Handy–Bessis bounds for the well x⁴ − 0.25x³ − 3x² + 4x

A particle on the whole line has H = ½p² + V, with V = x⁴ − 0.25x³ − 3x² + 4x and ħ = m = 1. Bound the lowest level, E₀.

Bounds, including derived ones, are rounded outwards (lower ones down, upper ones up). Widths come from the printed numbers.

The lowest state has no node, so μₜ = ∫xᵗψ dx are the moments of a positive measure. For a test function h, (H − E)h = R with
  R = −0.5h″ + (x⁴ − 0.25x³ − 3x² + 4x − E)h.
At E = E₀, ∫Rψ dx = 0. Taking h = xᵗ gives
  μₜ₊₄ − 0.25μₜ₊₃ − 3μₜ₊₂ + 4μₜ₊₁ − Eμₜ − 0.5t(t − 1)μₜ₋₂ = 0
With μ₀ = 1, in terms of E, μ₁, μ₂ and μ₃,
  μ₄ = E − 4μ₁ + 3μ₂ + 0.25μ₃
  μ₅ = (4E − 16μ₁ + 16Eμ₁ − 52μ₂ + 49μ₃)/16
  μ₆ = (64 + 196E − 784μ₁ + 16Eμ₁ + 524μ₂ + 64Eμ₂ − 159μ₃)/64
  μ₇ = (64 − 636E + 3312μ₁ + 784Eμ₁ − 5044μ₂ + 64Eμ₂ + 1937μ₃ + 256Eμ₃)/256

Their Hankel matrix must be positive. For instance,
  μ₂μ₄ − μ₃² = Eμ₂ − 4μ₁μ₂ + 3μ₂² + 0.25μ₂μ₃ − μ₃² ≥ 0
Where that fails, some h has R > 0, which the integral above forbids at E₀. At E = −6,
  h = x⁴ + 5x³ + 7x² + 2.2x + 1.4
  h″ = 12x² + 30x + 14
  R = x⁸ + 4.75x⁷ + 2.75x⁶ − 10.55x⁵ + 5.85x⁴ + 51.05x³ + 40.6x² + 3.8x + 1.4
R is positive, with minimum 0.17 at x ≈ −1.42. As h > 0 too, the local energy E + R/h exceeds E, and E₀ > −6 (Barta).
At E = −4,
  h = x⁸ + 3x⁷ − 7x⁶ − 20x⁵ + 30x⁴ + 80x³ + 37x² + 36x + 14
  h″ = 56x⁶ + 126x⁵ − 210x⁴ − 400x³ + 360x² + 480x + 74
  R = x¹² + 2.75x¹¹ − 10.75x¹⁰ − 23.25x⁹ + 72x⁸ + 116.5x⁷ − 209x⁶ − 236.25x⁵ + 439x⁴ + 556.5x³ + 70x² − 40x + 19
R is positive, with minimum 1.3 at x ≈ −1.80. Here h changes sign at x ≈ −2.14 and −0.437. Kept only where h < 0, so that hR < 0, the test function is a trial state of energy below E, so E₀ < −4.
The table has the best bounds found as more moments are used, each with an exactly checked h. Diagonalization guides the search for E. The interval's width is relative to the first excitation energy, E₁ − E₀ ≈ 3.78.

moments up to | matrix size | E₀ | width | seconds
x⁴ | 3 | ≥ −7.0 | — | 0.01
x⁶ | 4 | ≥ −7.0 | — | 0.01
x⁸ | 5 | ≥ −5.8 | — | 0.02
x¹⁰ | 6 | [−5.6, −1.0] | 1.2 | 0.03
x¹² | 7 | [−5.33, −4.3] | 0.27 | 0.03
x¹⁴ | 8 | [−4.99, −4.36] | 0.17 | 0.03
x¹⁶ | 9 | [−4.99, −4.73] | 0.069 | 0.04
x²⁰ | 11 | [−4.853, −4.796] | 0.015 | 0.05
x²⁴ | 13 | [−4.8373, −4.826] | 0.0030 | 0.07
x²⁸ | 15 | [−4.8347, −4.8327] | 5.3×10⁻⁴ | 0.1
x³² | 17 | [−4.83365, −4.83331] | 9.0×10⁻⁵ | 0.1
x⁴⁰ | 21 | [−4.8334325, −4.833423] | 2.5×10⁻⁶ | 0.3

Any positive factor may multiply both the measure and the test function, which changes the recursion. With moments up to x¹⁶, and factors scaled to the diagonalized state's size:

factor | E₀ | width
exp(−0.06x²) | [−4.95, −4.73] | 0.058
exp(−0.14x²) | [−4.92, −4.72] | 0.053
exp(−0.4x²) | [−4.860, −4.76] | 0.026

With the factor exp(−0.4x²),
  R = −0.5h″ + 0.8xh′ + (x⁴ − 0.25x³ − 3.32x² + 4x + 0.4 − E)h
  μₜ₊₄ − 0.25μₜ₊₃ − 3.32μₜ₊₂ + 4μₜ₊₁ + [0.4(2t + 1) − E]μₜ − 0.5t(t − 1)μₜ₋₂ = 0
At E = −5.3,
  h = x⁶ + 5x⁵ + 7x⁴ + 3x³ + 4x² + 2x + 1.46
  h′ = 6x⁵ + 25x⁴ + 28x³ + 9x² + 8x + 2
  h″ = 30x⁴ + 100x³ + 84x² + 18x + 8
  R = x¹⁰ + 4.75x⁹ + 2.43x⁸ − 11.35x⁷ + 10.51x⁶ + 67.54x⁵ + 46.98x⁴ − 16.705x³ − 9.6472x² + 9.84x + 4.322
R is positive, with minimum 0.080 at x ≈ −1.45. Also h > 0, so E₀ > −5.3.
At E = −4.4,
  h = x⁸ + 8x⁷ + 20x⁶ + 14x⁵ + 2x⁴ + 17x³ + 12.4x² + 13x + 3.3
  h′ = 8x⁷ + 56x⁶ + 120x⁵ + 70x⁴ + 8x³ + 51x² + 24.8x + 13
  h″ = 56x⁶ + 336x⁵ + 600x⁴ + 280x³ + 24x² + 102x + 24.8
  R = x¹² + 7.75x¹¹ + 14.68x¹⁰ − 13.56x⁹ − 24.7x⁸ + 133.22x⁷ + 221.51x⁶ − 83.34x⁵ − 257.118x⁴ − 11.985x³ + 108.404x² + 35x + 3.44
R is positive, with minimum 0.13 at x ≈ −0.996. Here h changes sign at x ≈ −2.20 and −0.305, so E₀ < −4.4.

moments up to | E₀ with this factor | width | seconds
x⁴ | ≥ −7.3 | — | 0.01
x⁶ | [−6.2, 1.7] | 2.1 | 0.02
x⁸ | [−6.0, −3.4] | 0.69 | 0.03
x¹⁰ | [−5.17, −3.4] | 0.47 | 0.02
x¹² | [−5.07, −4.49] | 0.15 | 0.03
x¹⁴ | [−4.99, −4.75] | 0.063 | 0.04
x¹⁶ | [−4.860, −4.76] | 0.026 | 0.05
x²⁰ | [−4.844, −4.828] | 0.0042 | 0.08
x²⁴ | [−4.8349, −4.8326] | 6.1×10⁻⁴ | 0.09
x²⁸ | [−4.83352, −4.83320] | 8.5×10⁻⁵ | 0.1
x³² | [−4.833449, −4.833407] | 1.1×10⁻⁵ | 0.2
x⁴⁰ | [−4.83342987, −4.83342917] | 1.9×10⁻⁷ | 0.4

Let E* be the lowest level for V = x⁴ − 0.25x³ − 3x² + 2x. With test functions exp(−0.4x²) h,
  R = −0.5h″ + 0.8xh′ + (x⁴ − 0.25x³ − 3.32x² + 2x + 0.4 − E)h
  μₜ₊₄ − 0.25μₜ₊₃ − 3.32μₜ₊₂ + 2μₜ₊₁ + [0.4(2t + 1) − E]μₜ − 0.5t(t − 1)μₜ₋₂ = 0
  μ₄ = −0.4 + E − 2μ₁ + 3.32μ₂ + 0.25μ₃
  μ₅ = (−40 + 100E − 680μ₁ + 400Eμ₁ − 468μ₂ + 1353μ₃)/400
  μ₆ = (−14120 + 135300E − 282600μ₁ + 10000Eμ₁ + 349196μ₂ + 40000Eμ₂ − 12975μ₃)/40000
At E = −3,
  h = x⁶ + 3x⁵ − 3x⁴ − 6x³ + 13x² + 2x + 5.4
  h′ = 6x⁵ + 15x⁴ − 12x³ − 18x² + 26x + 2
  h″ = 30x⁴ + 60x³ − 36x² − 36x + 26
  R = x¹⁰ + 2.75x⁹ − 7.07x⁸ − 13.21x⁷ + 38.66x⁶ + 34.87x⁵ − 85.06x⁴ − 46.79x³ + 69.072x² + 37.2x + 5.36
R is positive, with minimum 0.38 at x ≈ −1.34. Also h > 0, so E* > −3.
At E = −0.6,
  h = x⁴ − 2.4x² + 4.6x
  h′ = 4x³ − 4.8x + 4.6
  h″ = 12x² − 4.8
  R = x⁸ − 0.25x⁷ − 5.72x⁶ + 7.2x⁵ + 11.018x⁴ − 20.072x³ − 3.04x² + 8.28x + 2.4
R is positive, with minimum 0.070 at x ≈ −0.390. Here h changes sign at x ≈ −2.13 and 0, so E* < −0.6.
Moments up to x⁴⁰ put E* in [−2.41655309, −2.41655242], and E* − E₀ in [2.41687608, 2.41687745].